Weighted clusters for the spin-1/2 Heisenberg model on the trellis lattice, J = (1, −0.5, 0.5)

Spins 1/2 sit on the infinite trellis lattice (3³.4²). Its 2D cell has two sites (A1, A2), and A1(1,0) is A1 shifted by (1,0) cells. Each cell's five bonds form three symmetry classes:
class 1, J₁ = 1: A1–A1(1,0), A2–A2(1,0) (making chains)
class 2, J₂ = −0.5: A1–A2, A1–A2(1,0) (making chains)
class 3, J₃ = 0.5: A1–A2(0,1) (making dimers)
H = Σ J Sᵢ·Sⱼ counts each bond once, with ħ = 1. Bound the ground-state energy per site, e.

Bounds are rounded outwards (lower ones down, upper ones up). Unless stated otherwise, gaps and percentages come from the printed numbers.

Let c₁, c₂, c₃ be the means of ⟨S·S⟩ over each class. Then e = c₁ − 0.5 c₂ + 0.25 c₃. Adding angular momenta shows −c₂ ≥ −1/4 on a bond, 2c₁ ≥ −1 on a two-arm star (A1, A1(1,0), A1(−1,0)) and 2c₁ + c₃ ≥ −5/4 on a three-arm star (A1, A1(1,0), A1(−1,0), A2(0,1)). Multiplying by 0.5, 0.25 and 0.25 and summing gives e ≥ −0.6875.

Any state bounds e from above. These repeat a unit along the given cell vectors, perhaps with commuting or disjoint gates on top, so that interval arithmetic can evaluate them on the infinite lattice.
optimized unit | repeated by | e ≤
22 unentangled spins | (5,1) (1,−2) | −0.3201
22 spins with 55 commuting gates exp(−iθSᶻSᶻ), one a bond, in local axes | (5,1) (1,−2) | −0.4482
one 16-site cluster | (3,1) (2,−2) | −0.4621
one 16-site cluster joined by two 4-site gates | (3,1) (2,−2) | −0.4764

For Anderson's cluster bound, spread one cell's total couplings, 2 for c₁, −1 for c₂ and 0.5 for c₃, over the matching terms in a cluster, to make an operator W. Averaged over its symmetry copies, ⟨W⟩ = 2e in the ground state, so e ≥ λ/2 for its lowest eigenvalue λ. The weights can be tuned, and other terms added with weights that cancel over equivalent places, since neither changes that average. These are six of 50 clusters tried with tuned weights, each the best trade-off of bound and simplicity in its size range, except IV, picked as a weaker contrast:
I, A1 with its five neighbours: A1, A2(0,1), A2, A2(1,0), A1(1,0), A1(−1,0)
II, A1 with its five neighbours and two further sites: A1, A2(0,1), A2, A2(1,0), A1(1,0), A1(−1,0), A1(2,0), A1(−2,0)
III, A1 with its five neighbours and four further sites: A1, A2(0,1), A2, A2(1,0), A1(1,0), A1(−1,0), A2(1,1), A2(−1,1), A1(2,0), A1(−2,0)
IV, a class-3 bond with its eight neighbours: A1, A2(0,1), A1(1,0), A1(−1,0), A2(1,1), A2(−1,1), A2, A1(0,1), A2(1,0), A1(−1,1)
V, A1 with its five neighbours and six further sites: A1, A2(0,1), A2, A2(1,0), A1(1,0), A1(−1,0), A2(1,1), A2(−1,1), A2(−1,0), A2(2,0), A1(2,0), A1(−2,0)
VI, a square with its ten neighbours and two further sites: A1, A1(1,0), A2(1,1), A2(0,1), A1(0,1), A2(1,0), A1(1,−1), A2(0,2), A2, A1(1,1), A1(−1,1), A2(2,0), A1(−1,0), A1(2,0), A2(−1,1), A2(2,1)

The table has certified lower bounds on e, with the number of free weights in brackets. The gap is from a row's best bound to the best trial state's energy, relative to that energy's magnitude, 0.4764.
cluster | sites | bonds by class | equal weights | tuned weights | added pair terms | added four-site terms | gap | seconds
I | 6 | 3+4+1 | −0.6408 | −0.5465 (2) | none free | none free | 15% | <0.1
II | 8 | 5+4+1 | −0.6878 | −0.5415 (3) | −0.5413 (5) | −0.5402 (11) | 13% | 0.3
III | 10 | 7+4+3 | −0.5738 | −0.5179 (5) | −0.5117 (12) | −0.5094 (74) | 6.9% | 3
IV | 10 | 6+8+3 | −0.6648 | −0.5413 (3) | −0.5393 (4) | −0.5381 (14) | 13% | 0.6
V | 12 | 9+8+3 | −0.5573 | −0.5142 (8) | −0.5094 (21) | not run | 6.9% | 0.8
VI | 16 | 10+12+6 | −0.5586 | −0.5289 (6) | −0.5285 (16) | not run | 11% | 27
On III, tuned weights close 57% of the gap from −0.5738, added pair terms 6.4% and added four-site terms 2.4%. The 12 sites of V beat the 16 of VI by 0.0191.

Number the sites of V from 1 to 12. Each row's terms share its weight evenly.
for | terms | equal weight | mean in a ground state of that W | tuned weight
c₁ | 1–5, 1–6 | 4/9 | −0.356 | 1.212
c₁ | 2–7, 2–8 | 4/9 | −0.444 | 0.217
c₁ | 3–4 | 2/9 | −0.249 | 0.008
c₁ | 3–9, 4–10 | 4/9 | −0.671 | 0.012
c₁ | 5–11, 6–12 | 4/9 | −0.494 | 0.551
c₂ | 1–3, 1–4 | −0.25 | 0.028 | −0.349
c₂ | 3–6, 4–5 | −0.25 | 0.020 | −0.322
c₂ | 5–10, 6–9 | −0.25 | −0.023 | −0.207
c₂ | 9–12, 10–11 | −0.25 | 0.070 | −0.122
c₃ | 1–2 | 1/6 | −0.312 | 0.229
c₃ | 5–7, 6–8 | 1/3 | −0.330 | 0.271
Equal weights let c₁ be −0.671 on 3–9 but −0.249 on the equivalent 3–4. Tuning gives these two terms the weights 0.0060 and 0.0080, and both means become −0.437 in a mixture of the tuned W's lowest states. For total Sᶻ = 0, 1, 2, 3, 4, W's lowest levels are −1.0283, −1.0283, −1.0281, −1.0218, −0.8369, and no other sector goes below the least of them. With these rounded weights, interval Cholesky factorization proves W ≥ −1.0284, so e ≥ −0.5142.

That optimum still tells apart operators that the lattice makes equivalent. Added terms equalize the sets (a), (b) and (c) in turn, each the best of up to four tried, using seven of the 13 further free weights.
set | added terms | mean just before its turn | weight
(a) | S·S on 1–7, 1–8 | 0.185 | −0.16
(a) | S·S on 2–5, 2–6 | 0.191 | −0.089
(a) | S·S on 7–11, 8–12 | 0.218 | 0.249
(b) | S·S on 2–3, 2–4 | −0.037 | 0.026
(b) | S·S on 3–8, 4–7 | 0.039 | 0.011
(b) | S·S on 7–10, 8–9 | −0.141 | −0.037
(c) | S·S on 1–11, 1–12 | 0.197 | −0.032
(c) | S·S on 3–10, 4–9 | 0.193 | −0.002
(c) | S·S on 5–6 | 0.197 | −0.029
(c) | S·S on 7–8 | 0.226 | 0.063
The eleven earlier weights are now 1.214, 0.197, 0.008, 0.013, 0.568, −0.353, −0.351, −0.21, −0.086, 0.2, 0.3. With this rounding, W ≥ −1.0197, so e ≥ −0.5099, a gain of 0.0043. With unrounded weights, the three steps bring 43%, 45% and 12% of the gain. The table's −0.5094 comes from a separate certificate, with all 21 free weights tuned to seven decimals.

The best lower bound is the table's entry for III with added four-site terms, whose certificate isn't printed. So −0.5094 ≤ e ≤ −0.4764, which is 0.1563 to 0.1893 below the unentangled state's −0.3201. Diagonalizing 20 sites with periods (4,1) (2,−2) gives an uncertified −0.4900.
uncertified mean | optimum of cluster III | best trial state | difference × coefficient in e
c₁ | −0.4274 | −0.4114 | 0.0160
c₂ | 0.0263 | 0.0001 | 0.0131
c₃ | −0.2750 | −0.2600 | 0.0038
The last column adds up to 0.0329, which differs from cluster III's gap of 0.0330 owing to rounding.

Retuning cluster V, without added terms, at other values of J₂ gives these bounds, beside its uncertified means:
J₂ | e ≥ | c₁ | c₂ | c₃
−1.1 | −0.5339 | −0.41 | 0.04 | −0.31
−0.9 | −0.5259 | −0.42 | 0.04 | −0.29
−0.7 | −0.5194 | −0.43 | 0.03 | −0.27
−0.3 | −0.5105 | −0.44 | 0.01 | −0.26
−0.1 | −0.5084 | −0.44 | 0.01 | −0.25
0.3 | −0.5111 | −0.44 | −0.02 | −0.26
Used as a trial state at another J₂, the original ground state has energy e + (c₂)(J₂ + 0.5), which can't be below that row's bound. Since e ≤ −0.4764, J₂ = 0.3 gives c₂ ≥ (−0.5111 + 0.4764)/0.8 ≥ −0.044 and J₂ = −1.1 gives c₂ ≤ (−0.5339 + 0.4764)/(−0.6) ≤ 0.096.